Energy bounds for the spin-½ Heisenberg chain with Fibonacci bonds

An infinite chain has spins Sₙ of length ½ (ħ = 1). A bond of type A adds Sₙ·Sₙ₊₁ to H, and one of type B adds 0.25 Sₙ·Sₙ₊₁. The letters are those of the infinite word that A → AB, B → A generates. Bound the ground-state energy per site, e.

Bounds are rounded outwards (lower ones down, upper ones up). Gaps come from the printed bounds.

The word begins ABAABABAABAABABAABABAABA. The letter counts transform by [[1, 1], [1, 0]], with leading eigenvalue (1 + √5)/2, so A and B have frequencies (−1 + √5)/2 and (3 − √5)/2. Counting longer words in the substituted ones gives theirs likewise. Share each term equally among the windows of three spins that hold it. H is the sum of the windows' operators, so e is at least the mean of their lowest levels.

bonds | frequency | operator | lowest level
AA | −2 + √5 | 0.5 S₁·S₂ + 0.5 S₂·S₃ | −0.5
AB | (3 − √5)/2 | 0.5 S₁·S₂ + 0.125 S₂·S₃ | −(5 + 2√13)/32 ≈ −0.3816
BA | (3 − √5)/2 | 0.125 S₁·S₂ + 0.5 S₂·S₃ | −(5 + 2√13)/32 ≈ −0.3816

So e ≥ −0.4096.

On four spins equal shares give −0.4098. Shares may depend on the word, if they still add up along the chain. These optimized and rounded ones do better:

bonds | frequency | operator | lowest level
AAB | −2 + √5 | 0.4 S₁·S₂ + 0.6 S₂·S₃ + 0.15 S₃·S₄ | −(23 + 2√133)/80 ≈ −0.5758
ABA | (3 − √5)/2 | 0 | 0
BAA | −2 + √5 | 0.1 S₁·S₂ + 0.6 S₂·S₃ + 0.4 S₃·S₄ | −(11 + 2√31)/40 ≈ −0.5534
BAB | (7 − 3√5)/2 | 0.1 S₁·S₂ + S₂·S₃ + 0.15 S₃·S₄ | −(5 + 2√13)/16 ≈ −0.7632

So e ≥ −0.3780.

On five spins equal shares give −0.3884. These optimized and rounded ones do better:

bonds | frequency | operator | lowest level
AABA | −2 + √5 | 0.2 S₁·S₂ + 0.2 S₂·S₃ + 0.05 S₃·S₄ + 0.05 S₄·S₅ | −0.2443
ABAA | −2 + √5 | 0.05 S₁·S₂ + 0.1 S₂·S₃ + 0.2 S₃·S₄ + 0.2 S₄·S₅ | −0.2655
ABAB | (7 − 3√5)/2 | 0.05 S₁·S₂ + 0.1 S₂·S₃ + 0.45 S₃·S₄ + 0.05 S₄·S₅ | −0.3804
BAAB | −2 + √5 | 0.05 S₁·S₂ + 0.55 S₂·S₃ + 0.55 S₃·S₄ + 0.05 S₄·S₅ | −0.5846
BABA | (7 − 3√5)/2 | 0.05 S₁·S₂ + 0.45 S₂·S₃ + 0.05 S₃·S₄ + 0.05 S₄·S₅ | −0.3771

So e ≥ −0.3689.

From above, cut the chain into blocks in symmetrized ground states, so that cut bonds average to zero. For example, open blocks have ground energies −0.750 for A, −0.188 for B, −1.135 for AAB, −1.506 for ABA and −0.808 for BAB. Optimized cuts give e ≤ −0.303 for blocks of up to 2 spins, −0.345 for 4, −0.3545 for 6, −0.3553 for 8, −0.3553 for 10, −0.3557 for 12 and −0.3559 for 14. With up to six, the main blocks are AABAA (54% of the spins), ABAA (28%) and A (18%). After 15 substitutions A and B become blocks of 1597 and 987 spins that tile the chain with the frequencies of A and B. On them, matrix-product states of bond dimension 16 have energies of at most −569.59 and −351.72, so the mean energy over the mean length gives e ≤ −0.3565.

In the optimized lower bounds below, each window may pass to the next any operator on their common spins, which can beat the shares printed above. A gap is the distance to −0.3565, as a fraction of |e| ≈ 0.3565.

spins | words | equal shares | gap | optimized | gap | time
3 | 3 | −0.4096 | 15% | −0.4096 | 15% | 0.1 s
4 | 4 | −0.4098 | 15% | −0.377 | 5.8% | 0.2 s
5 | 5 | −0.3884 | 8.9% | −0.368 | 3.2% | 0.3 s
6 | 6 | −0.388 | 8.8% | −0.3593 | 0.79% | 0.5 s
7 | 7 | −0.380 | 6.6% | −0.3586 | 0.59% | 0.8 s
8 | 8 | −0.378 | 6.0% | −0.3585 | 0.56% | 3 s

Hence −0.3585 ≤ e ≤ −0.3565. The lower bound comes from the optimized windows of eight spins in this table, by a separate certificate that is not printed.